Ground-state phase diagram of the hard-core lattice gas on the chain

The infinite chain has a site at every integer x, and R is the distance between two sites. Each site has an occupation n = 0 or 1, and H = Σ V nᵢnⱼ − Σ μ nᵢ, counting each pair once, with couplings labelled by symmetry class. No two particles may form a pair of class 1 or 2.

class | R² | example | pairs per site
1 | 1 | 0 to 1 | 1
2 | 4 | 0 to 2 | 1
3 | 9 | 0 to 3 | 1
4 | 16 | −3 to 1 | 1
5 | 25 | −4 to 1 | 1

Bound the ground-state energy per site, E₀, for all real V₃, V₄, V₅ and μ.

With spatial averages θ = ⟨n⟩ and P = ⟨nᵢnⱼ⟩, the energy per site is E = −μθ + V₃P₃ + V₄P₄ + V₅P₅. An inequality that holds in every state of a small cluster can be averaged over all the cluster's symmetry images. That makes it a linear constraint on these moments in any configuration, periodic or not. Below, a, b, c, … are the values on a cluster's sites, in order, and brackets give the classes of their pairs.

On the straight row a at −3, b at 0, c at 1, d at 2 [bc, bd, cd excluded; ab in class 3; ac in 4; ad in 5], the integer N = b+c+d−a has ⟨N⟩ = 2θ and ⟨N²⟩ = 4θ − 2P₃ − 2P₄ − 2P₅, so N(N−1) ≥ 0 gives L₁ = θ − P₃ − P₄ − P₅ ≥ 0.
On the straight row a at −2, b at −1, c at 0, d at 1, e at 2, f at 3 [ab, ac, bc, bd, cd, ce, de, df, ef excluded; ad, be, cf in 3; ae, bf in 4; af in 5], N = a+b+c+d+e+f has ⟨N⟩ = 6θ and ⟨N²⟩ = 6θ + 6P₃ + 4P₄ + 2P₅, so (N−1)(N−2) ≥ 0 gives L₂ = 1 − 6θ + 3P₃ + 2P₄ + P₅ ≥ 0.

These, with the obvious P₃ ≥ 0, P₄ ≥ 0 and P₅ ≥ 0, enclose a polytope with 5 vertices. As E is linear, its least value at a vertex bounds E₀ from below.

vertex | k with Lₖ = 0 | θ | P₃ | P₄ | P₅ | E
I | 1 | 0 | 0 | 0 | 0 | 0
II | 1, 2 | 1/3 | 1/3 | 0 | 0 | (V₃ − μ)/3
III | 1, 2 | 1/4 | 0 | 1/4 | 0 | (V₄ − μ)/4
IV | 1, 2 | 1/5 | 0 | 0 | 1/5 | (V₅ − μ)/5
V | 2 | 1/6 | 0 | 0 | 0 | −μ/6

Periodic structures realize these:
I: the empty lattice.
II: particles only where x ≡ 0 mod 3 (3-site cell).
III: particles only where x ≡ 0 mod 4 (4-site cell).
IV: particles only where x ≡ 0 mod 5 (5-site cell).
V: particles only where x ≡ 0 mod 6 (6-site cell).

As all 5 are realized, the bound is always exact. A realized vertex is a ground state wherever no adjacent vertex (in brackets) is lower, for example:
III: μ ≥ V₄ (I), 4V₃ ≥ 3V₄ + μ (II), 4V₅ + μ ≥ 5V₄ (IV), μ ≥ 3V₄ (V).
IV: μ ≥ V₅ (I), 5V₃ ≥ 3V₅ + 2μ (II), 5V₄ ≥ 4V₅ + μ (III), μ ≥ 6V₅ (V).
V: μ ≥ 0 (I), 2V₃ ≥ μ (II), 3V₄ ≥ μ (III), 6V₅ ≥ μ (IV).

The last table starts from the box in which each moment has its own range, and admits the Lₖ by cluster size. It counts the region's vertices and those that a structure realizes. The searches whose results were kept took under 0.01 s, with candidate clusters and inequalities already listed.

inequalities | vertices | realized | relative volume
none | 16 | 1 | 8640
up to 4 sites | 5 | 1 | 360
up to 6 sites | 5 | 5 | 1.00